The size of the ground state of an exponential wall, from energies alone

In the continuum in three dimensions, H = −∇² + V(r) (ħ = 1, mass ½), with V(r) = 0.25e^r. Without its wavefunction, bound the ground state's kinetic energy ⟨T⟩, ⟨r²⟩, ⟨1/r⟩, the probability P of r < 2, and the polarizability α, defined by the second-order shift −½αF² under a potential Fz. Each gap is relative to the middle of its interval.

Bounds are rounded outwards (lower ones down, upper ones up), and the least transition energy Δ is rounded down. Gaps and other percentages come from the printed numbers.

Validated node counts give 2.194173 < E < 2.194174 for the ground state, and put the lowest p level above 3.543376. So every dipole transition costs at least Δ = 1.3492. The Thomas–Reiche–Kuhn sum Σ(Eₙ − E)|⟨n|z|0⟩|² = 1 then gives ⟨r²⟩ ≤ 3/Δ ≤ 2.2236 and ⟨T⟩ ≥ 3Δ/4 ≥ 1.0119 (Bertlmann–Martin).

For any f, the ground-state energy E(δ) of H + δf is concave in δ, with slope ⟨f⟩ at 0. So ⟨f⟩ lies between (E(δ) − E)/δ and (E − E(−δ))/δ, which need only lower bounds on E(±δ) and the upper bound on E. A numerical wavefunction was used to choose the size of δ, but any δ gives valid bounds.

For f = T, which changes the mass:
δ | E(δ) above | lower | E(−δ) above | upper | gap
0.1 | 2.29394 | 0.997 | 2.09025 | 1.040 | 4.2%
0.02 | 2.214439 | 1.0132 | 2.173741 | 1.0217 | 0.84%
0.004 | 2.198239 | 1.0162 | 2.190100 | 1.0185 | 0.23%

For f = r²:
δ | E(δ) above | lower | E(−δ) above | upper | gap
0.05 | 2.30273 | 2.17 | 2.08053 | 2.28 | 4.9%
0.01 | 2.216273 | 2.209 | 2.171870 | 2.231 | 0.99%
0.002 | 2.198609 | 2.2175 | 2.189729 | 2.2225 | 0.23%

For f = 1/r:
δ | E(δ) above | lower | E(−δ) above | upper | gap
0.1 | 2.28497 | 0.907 | 2.10191 | 0.923 | 1.7%
0.02 | 2.212448 | 0.9137 | 2.175840 | 0.9167 | 0.33%
0.004 | 2.197833 | 0.9147 | 2.190511 | 0.9158 | 0.12%

For P, f is 1 inside r = 2 and 0 outside:
δ | E(δ) above | lower | E(−δ) above | upper | gap
0.2 | 2.36444 | 0.851 | 2.02170 | 0.863 | 1.4%
0.04 | 2.228410 | 0.8559 | 2.159848 | 0.8582 | 0.27%
0.008 | 2.201028 | 0.85675 | 2.187315 | 0.85738 | 0.074%

From ⟨T⟩ ≤ 1.0185, Heisenberg's inequality gives ⟨r²⟩ ≥ 2.25/⟨T⟩ ≥ 2.2091, and its Coulomb version gives ⟨1/r⟩ ≤ √⟨T⟩ ≤ 1.0093. The first is exact for a Gaussian and the second for an exponential. At the uncertified true values, ⟨T⟩ ≈ 1.0174, ⟨r²⟩ ≈ 2.2200 and ⟨1/r⟩ ≈ 0.91521, these two inequalities miss by 0.38% and 10%, while the sum rule misses ⟨r²⟩ by 0.16% and ⟨T⟩ by 0.54%.

Altogether 2.2175 ≤ ⟨r²⟩ ≤ 2.2225. Since α = 2Σ|⟨n|z|0⟩|²/(Eₙ − E), Cauchy–Schwarz with the sum rule gives α ≥ ⟨r²⟩²/4.5 ≥ 1.0927 (Kirkwood), and replacing each denominator by Δ gives α ≤ 2⟨r²⟩/(3Δ) ≤ 1.0982.

The same steps for other parameters, each with its own small δ:
- V = 4e^r has Δ = 4.809 and 3.606 ≤ ⟨T⟩ ≤ 3.612, so 0.6229 ≤ ⟨r²⟩ ≤ 0.6239, which miss the uncertified 0.62380 by 0.14% and at most 0.02%. Concavity gives ⟨r²⟩ ≥ 0.6232, so 0.0863 ≤ α ≤ 0.0865.
- V = 25e^r has Δ = 12.778 and 9.583 ≤ ⟨T⟩ ≤ 9.619, so 0.2339 ≤ ⟨r²⟩ ≤ 0.2348, which miss the uncertified 0.23458 by 0.29% and 0.094%. Concavity gives ⟨r²⟩ ≥ 0.2342, so 0.0121 ≤ α ≤ 0.0123.